Limits on short-range order in an alloy on the ruby lattice

The infinite ruby lattice has sites (−1,−1), (2,−1), (1,1), (3,1), (−1,2), (1,3), repeated with periods (5,0) and (0,5), with metric R² = x² + xy + y². A fraction θ of the sites hold solute atoms (n = 1), and the rest host atoms (n = 0). Each symmetry class of pairs has a mean P = ⟨nᵢnⱼ⟩ and a Warren–Cowley parameter α = (P − θ²)/(θ − θ²).

class | R² | example | pairs per site
1 | 3 | (2,−1) to (1,1) | 1
2 | 4 | (1,1) to (3,1) | 1
4 | 9 | (−2,1) to (1,1) | 1

Bound α₄ from both sides, over all arrangements with (θ, α₁, α₂) = (1/2, −0.8, −0.3), (2/5, 0, −0.15), (1/4, 0.7, −0.25) or (1/5, −0.25, 0.15).

An inequality that holds in every state of a small cluster can be averaged over all the cluster's symmetry images. That makes it a linear constraint on the moments (θ, P₁, P₂, P₄) in any configuration, periodic or not. Below, a, b, c, … are the values on a cluster's sites, in order, and brackets give the classes of their pairs. Coexisting domains of periodic structures attain any weighted mean of their moments.

For (1/2, −0.8, −0.3), P = (1 + α)/4.
Trivially P₁ ≥ 0, so α₁ ≥ −1. Let I be solute atoms only where x ≡ 1, 3 mod 5 (6-site cell), with moments (1/2, 0, 1/2, 1/2). Pure I attains it.
On the pair a (2,−1), b (1,1) [in class 1], L₁ = ⟨a(1−b)⟩ = θ − P₁ ≥ 0.
P₁ = θ − L₁ ≤ 1/2, so α₁ ≤ 1. Let II be the pure host, with moments (0, 0, 0, 0). Let III be the pure solute, with moments (1, 1, 1, 1). The mixture (1/2) II + (1/2) III attains it.

Now fix α₁ = −0.8, so that P₁ = 1/20.
On the equilateral triangle a (1,1), b (3,1), c (1,3) [all pairs in class 2], the integer N = a+b+c has ⟨N⟩ = 3θ and ⟨N²⟩ = 3θ + 6P₂, so (N−1)(N−2) ≥ 0 gives L₂ = 1 − 3θ + 3P₂ ≥ 0.
P₂ = (3θ + L₂ − 1)/3 ≥ 1/6, so α₂ ≥ −1/3. Let IV be solute atoms only where y ≡ 2, 3 mod 5 (6-site cell), with moments (1/3, 0, 0, 0). Let V be solute atoms only where y ≡ 1, 4, 7, 8 mod 10 (12-site cell), with moments (1/2, 0, 1/6, 1/2). Let VI be host atoms only where x − y ≡ 0 mod 3 (18-site cell), with moments (2/3, 2/3, 1/3, 2/3). The mixture (3/40) IV + (17/20) V + (3/40) VI attains it.
On (1,1), (3,1) [in class 2], L₃ = ⟨b(1−a)⟩ = θ − P₂ ≥ 0.
P₂ = θ − L₃ ≤ 1/2, so α₂ ≤ 1. The mixture (1/20) II + (9/10) I + (1/20) III attains it.

Now fix α₂ = −0.3, so that P₁ = 1/20 and P₂ = 7/40.
On (−2,1), (1,1), (−1,2) [ac, bc in class 1; ab in 4], (a+b+c−1)(a+b+c−2) ≥ 0 gives L₄ = 1 − 3θ + 2P₁ + P₄ ≥ 0.
P₄ = 3θ + L₄ − 1 − 2P₁ ≥ 2/5, so α₄ ≥ 3/5. Let VII be host atoms only where y ≡ 2, 3 mod 5 (6-site cell), with moments (2/3, 1/3, 1/3, 1/3). The mixture (3/20) IV + (27/40) V + (1/40) I + (3/20) VII attains it.
On (−2,1), (1,1) [in class 4], L₅ = ⟨a(1−b)⟩ = θ − P₄ ≥ 0.
P₄ = θ − L₅ ≤ 1/2, so α₄ ≤ 1. Let VIII be solute atoms only where x − y ≡ 0 mod 3 (18-site cell), with moments (1/3, 1/3, 0, 1/3). The mixture (3/40) VIII + (9/10) V + (1/40) III attains it. These bounds on α₄ span 20% of a lone pair's range, −1 to 1. They rule out α₄ = 0.

For (2/5, 0, −0.15), P = (4 + 6α)/25, so P₁ = 4/25 and P₂ = 31/250.
On (1,−2), (−2,1), (1,1) [all pairs in class 4], (a+b+c−1)(a+b+c−2) ≥ 0 gives L₆ = 1 − 3θ + 3P₄ ≥ 0.
P₄ = (3θ + L₆ − 1)/3 ≥ 1/15, so α₄ ≥ −7/18. Let IX be solute atoms only at (−1,−3), (4,−3), (−3,−1), (−1,−1), (1,1), (3,1), (1,3), (6,3), with periods (10,0), (0,10) (24-site cell), with moments (1/3, 0, 1/4, 0). Let X be solute atoms only at (2,−11), (−1,−6), (3,−4), (2,−1), (1,1), (3,6), (−1,7), (−1,9), (3,11), (1,13), with periods (5,0), (−10,25) (30-site cell), with moments (1/3, 1/6, 1/15, 0). The mixture (4/25) IV + (2/25) IX + (14/25) X + (1/5) VII attains it.
P₄ = θ − L₅ ≤ 2/5, so α₄ ≤ 1. The mixture (16/125) II + (87/250) VIII + (12/25) V + (11/250) III attains it. These bounds on α₄ span 83% of a lone pair's range, −2/3 to 1.

For (1/4, 0.7, −0.25), P = (1 + 3α)/16, so P₁ = 31/160 and P₂ = 1/64.
On the sites of L₄, (a+b−c)(a+b−c−1) ≥ 0 gives L₇ = θ − 2P₁ + P₄ ≥ 0.
P₄ = 2P₁ + L₇ − θ ≥ 11/80, so α₄ ≥ 2/5. Let XI be solute atoms only where 2x − y ≡ 1 mod 5 (6-site cell), with moments (1/3, 1/6, 0, 0). The mixture (1/4) II + (33/320) XI + (15/64) X + (33/80) VIII attains it.
P₄ = θ − L₅ ≤ 1/4, so α₄ ≤ 1. Let XII be solute atoms only where 4x − y ≡ 1, 9, 12, 13 mod 15 (18-site cell), with moments (1/3, 0, 0, 1/3). The mixture (19/64) II + (9/320) XII + (93/160) VIII + (3/32) V attains it. These bounds on α₄ span 45% of a lone pair's range, −1/3 to 1. They rule out α₄ = 0.

For (1/5, −0.25, 0.15), P = (1 + 4α)/25, so P₁ = 0 and P₂ = 8/125.
Trivially P₄ ≥ 0, so α₄ ≥ −1/4. The mixture (2/5) II + (43/125) IV + (32/125) IX attains it.
P₄ = θ − L₅ ≤ 1/5, so α₄ ≤ 1. The mixture (74/125) II + (3/125) XII + (48/125) V attains it. These bounds on α₄ span 100% of a lone pair's range, −1/4 to 1.

The searches whose results were kept took under 0.01 s, with candidate clusters and inequalities already listed.